Temple's bound for H₅⁴⁺ as a piece of the diamond lattice

Nuclei 1–5, each of charge 1, are fixed at (0,0,1), (1,1,0), (1,3,2), (2,2,1) and (3,1,2), in units of 4/√3. An electron in ℝ³, at distances r₁, …, r₅ from them, has H = −½Δ − 1/r₁ − … − 1/r₅ in atomic units. We enclose its ground energy E from a trial function's mean ⟨H⟩ and variance σ².

Bounds are rounded outwards (lower ones down, upper ones up), and gaps come from the printed numbers. Each basis's ⟨H⟩ and Eckart's numerator are rounded up, and ρ and Eckart's denominator down.

The point group Cs makes the sites within {3,5} equivalent. The distances, which the sums use unrounded, are
site | to 1 | to 2 | to 3 | to 4 | to 5 | others' charge/distance, summed | ⟨H⟩ in its 1s orbital
1 | 0 | 4 | 7.66 | 6.53 | 7.66 | 0.664 | −1.16
2 | 4 | 0 | 6.53 | 4 | 6.53 | 0.806 | −1.31
3 | 7.66 | 6.53 | 0 | 4 | 6.53 | 0.687 | −1.19
4 | 6.53 | 4 | 4 | 0 | 4 | 0.903 | −1.40

The ground state has no node, so the group leaves it unchanged, and all trial functions below are invariant too. If ρ is at most the next level of that symmetry, then ⟨(H−E)(H−ρ)⟩ ≥ 0, so E ≥ ⟨H⟩ − σ²/(ρ − ⟨H⟩) once ⟨H⟩ < ρ. Birman–Schwinger with N Sturmian shells on each of the 5 sites and a bounded tail certifies these floors under the first three such levels:
N | lowest | second | third | time
2 | −2.73 | −2.73 | −2.73 | 50 ms
4 | −1.69 | −1.66 | −1.64 | 60 ms
6 | −1.50 | −1.40 | −1.32 | 0.1 s
8 | −1.46 | −1.35 | −1.23 | 0.5 s
11 | −1.440 | −1.319 | −1.196 | 3.6 s
So take ρ = −1.32.

As a first trial function u, add up
e^(−0.8r₁²);
e^(−0.1r₂²) + 3e^(−0.8r₂²);
e^(−0.8rᵢ²) for i = 3,5;
3e^(−0.1r₄²) + 10e^(−0.8r₄²).
With T = −½Δ and V = T − H, normalized u has ⟨T⟩ = 0.3648, ⟨V⟩ = 1.7442, ‖Tu‖² = 0.505, 2⟨Tu,Vu⟩ = 2.010 and ⟨V²⟩ = 3.699. So ⟨H⟩ is in [−1.3795, −1.3794] and σ² = ‖Hu‖² − ⟨H⟩² ≈ 0.505 − 2.010 + 3.699 − 1.903, from unrounded integrals, is at most 0.292, which gives E ≥ −1.3795 − 0.292/0.0594 ≥ −6.30.

Now give each site Gaussians with exponents 0.02×2.5ʲ, j = 0–31 for s, 1–10 for p, 1–6 for d and 2–4 for f, and keep their combinations of that symmetry; the interval integrals take 16 s. Temple uses the Ritz vector, and Lehmann's bound is Temple's maximized over the basis, which grows in j or in angular momentum, whichever gives the smaller σ². The split is the percentage of σ² within 0.12 of a site, from 0.12 to 1.2, and beyond 1.2 (uncertified).
basis | size | ⟨H⟩ | σ² ≤ | split | Temple | Lehmann | its gap/(−E)
s, j≤3 | 16 | −1.367 | 0.243 | 35/53/12 | −6.54 | −6.11 | 331%
s, j≤6 | 28 | −1.417 | 0.194 | 82/14/4 | −3.42 | −3.06 | 115%
s, j≤10 | 44 | −1.419 | 0.0460 | 81/4/15 | −1.89 | −1.86 | 31%
s, j≤15 | 64 | −1.419 | 0.0123 | 32/12/56 | −1.55 | −1.54 | 8.5%
sp, j≤15 | 154 | −1.4310 | 0.00437 | 85/3/12 | −1.471 | −1.469 | 2.7%
sp, j≤20 | 174 | −1.43105 | 0.00107 | 40/11/49 | −1.4407 | −1.4395 | 0.59%
spd, j≤20 | 258 | −1.43132 | 0.000538 | 74/5/21 | −1.4362 | −1.4358 | 0.31%
spd, j≤25 | 278 | −1.43132 | 0.000191 | 28/14/58 | −1.4331 | −1.4327 | 0.096%
spdf, j≤25 | 335 | −1.431365 | 6.22×10⁻⁵ | 67/9/24 | −1.43193 | −1.43184 | 0.033%
spdf, j≤31 | 359 | −1.431365 | 2.69×10⁻⁵ | 23/21/56 | −1.43161 | −1.43153 | 0.012%
In the last row Temple's bound is 2.69×10⁻⁵/0.111 ≈ 0.00024 under ⟨H⟩, and beats the Sturmian floor −1.440.

Raising the top exponent from 4.9 to 191 divides σ² by 4.2 and lifts Temple's bound by 1.5, while the unrounded ⟨H⟩ moves by 0.002. A missing cusp costs variance in proportion to (charge × ψ)² at the site. The best ψ has |ψ| = 0.030 at {1}, |ψ| = 0.18 at {2}, |ψ| = 0.076 at {3,5} and |ψ| = 0.49 at {4}, which, counting every site, predicts shares of <1%, 11%, 4% and 84%; within 0.12 of the sites, the row sp, j≤15 has <1%, 11%, 4% and 84%.

Leaving out some of the 359 functions moves the two unrounded bounds as follows:
left out | ⟨H⟩ rises by | Lehmann falls by
j>10 | 7.2×10⁻⁶ | 0.28
exponents up to 0.05 | 2.0×10⁻⁶ | 3.0×10⁻⁵
p | 0.0025 | 0.027
d | 0.00017 | 0.0024
f | 3.6×10⁻⁵ | 0.00085
those on {1} | 0.00026 | 0.00050
those on {2} | 0.0068 | 0.0046
those on {3,5} | 0.0033 | 0.0088
those on {4} | 0.065 | 0.16

The second level's floor from N = 4, −1.66, is under E itself and can't serve as ρ. With ρ = −1.4 from N = 6, Temple's last gap would be 0.00086 in place of 0.00024. Lehmann's method with two levels under ρ = −1.2 gives E ≥ −1.43144. Its floor for the second level of this symmetry, with the second Ritz value, puts that level in [−1.30568, −1.30555], which is [0.12568, 0.12589] above E. By Eckart's inequality, at most (⟨H⟩ − E)/(ρ − E) ≤ 7.5×10⁻⁵/0.111 ≤ 0.00068 of the last Ritz vector's squared norm lies outside the true state. Altogether −1.43144 ≤ E ≤ −1.431365.